Klein–Gordon levels of a spinless particle in the sech well, from both sides

In the continuum in two dimensions (ħ = c = 1, unit mass), (E − V)²ψ = (1 − ∇²)ψ with V = −0.4 sech(0.4r). Bound the lowest positive E for m = 0 and |m| = 1. Errors are relative to the binding energy 1 − E.

Bounds are rounded outwards (lower ones down, upper ones up). Errors come from the printed numbers.

In each sector, and for any φ(r), completing a square gives 1 − ∇² ≥ M = 1 + φ′ + (2|m| + 1)φ/r − φ². A solution needs (E − V)² ≥ M somewhere, and V ≤ 0, so E ≥ inf L with L = V + √M. From above, a trial energy E < 1 is at or above the level once ⟨(E − V)²⟩ ≥ 1 + ⟨p²⟩ in some state, so any reduced radial function u gives E ≤ ⟨V⟩ + √(1 + ⟨p²⟩ − ⟨V²⟩ + ⟨V⟩²). From a simple start, and with coefficients from convex optimization, each step adds the term that does best and can be rounded and proved in interval arithmetic, with near ties going to the shorter formula. A few of the others, picked by rank, are compared with it, using unrounded and uncertified optima. The tables give L at a few radii, the lower bound's error, and the time to round and prove it. Errors are measured from the middle of a validated node count's interval.

Take m = 0.
1. With φ = 0.3, M = 0.3/r + 0.91 and L ≥ 0.715, tightest at r ≈ 1.4.
2. Adding r/(25 + r²) removes 96% of the error. That gain would be 86% as large with r e^(−0.2r) and 21% with r/(10 + r). The constant drops out. With φ = 5.11r/(25 + r²), M = 1 + 10.22/(25 + r²) − 36.3321r²/(25 + r²)² and L ≥ 0.7869, tightest at r ≈ 0 and 2.3.
3. Adding r/(10 + r) removes 81% of the error. That gain would be 96% as large with r e^(−0.1r) and under 1% with e^(−0.5r). With φ = 3.8r/(25 + r²) + 0.598r/(10 + r), M = 1 + 1.196/(10 + r) + 7.6/(25 + r²) − 0.598r/(10 + r)² − 0.357604r²/(10 + r)² − 4.5448r²/((10 + r)(25 + r²)) − 22.04r²/(25 + r²)² and L ≥ 0.78957, tightest at r ≈ 1.1 and 3.6.
A node count gives 0.7901940 < E < 0.7901941.
step | L(0.2) | L(0.92) | L(2) | L(3.4) | L(6) | error | time
1 | 1.154 | 0.737 | 0.730 | 0.806 | 0.908 | 36% | 20 ms
2 | 0.7870 | 0.7873 | 0.7870 | 0.7899 | 0.8314 | 1.6% | 0.2 s
3 | 0.79181 | 0.78962 | 0.79015 | 0.78967 | 0.79645 | 0.30% | 0.1 s
u = √r e^(−0.38r) has ⟨p²⟩ = 0.1444, ⟨V⟩ ≈ −0.2616 and ⟨V²⟩ ≈ 0.0795, so the root is about 1.0646 and E ≤ 0.803 (6.1%). u = √r e^(−0.668√(r² + 9)) has ⟨p²⟩ ≈ 0.1513714, ⟨V⟩ ≈ −0.2792999 and ⟨V²⟩ ≈ 0.0854774, so the root is about 1.0695337 and E ≤ 0.790234 (0.019%). The Schrödinger level, near 0.79622 with its rest mass, is too high by about 2.9%.

Take |m| = 1.
1. With φ = 0.44, M = 1.32/r + 0.8064 and L ≥ 0.8944, tightest at r ≈ 2.7.
2. Adding r/(25 + r²) removes 83% of the error. That gain would be 93% as large with r e^(−0.2r). The constant drops out. With φ = 4.7r/(25 + r²), M = 1 + 18.8/(25 + r²) − 31.49r²/(25 + r²)² and L ≥ 0.9212, tightest at r ≈ 3.9.
3. Adding r/(5 + r) removes 91% of the error. That gain would be 70% as large with r e^(−0.1r). With φ = 3.2r/(25 + r²) + 0.372r/(5 + r), M = 1 + 1.488/(5 + r) + 12.8/(25 + r²) − 0.372r/(5 + r)² − 0.138384r²/(5 + r)² − 2.3808r²/((5 + r)(25 + r²)) − 16.64r²/(25 + r²)² and L ≥ 0.9262, tightest at r ≈ 1.8 and 5.2.
A node count gives 0.9266751 < E < 0.9266752.
step | L(1) | L(2.2) | L(3.8) | L(5.9) | L(10) | error | time
1 | 1.0882 | 0.9028 | 0.9072 | 0.9401 | 0.9541 | 44% | 20 ms
2 | 0.9248 | 0.9247 | 0.9213 | 0.9291 | 0.9594 | 7.5% | 60 ms
3 | 0.92856 | 0.92636 | 0.92666 | 0.92636 | 0.92880 | 0.65% | 0.1 s
u = r^(3/2) e^(−0.44r) has ⟨p²⟩ = 0.1936, ⟨V⟩ ≈ −0.15824 and ⟨V²⟩ ≈ 0.03436, so the root is about 1.08825 and E ≤ 0.9301 (4.7%). u = r^(3/2) e^(−0.587√(r² + 9)) has ⟨p²⟩ ≈ 0.2068404, ⟨V⟩ ≈ −0.1682932 and ⟨V²⟩ ≈ 0.0360819, so the root is about 1.0950256 and E ≤ 0.926733 (0.079%).

Without the node counts, the best bounds above put the step from one of these levels to the next between 0.1359 and 0.1372.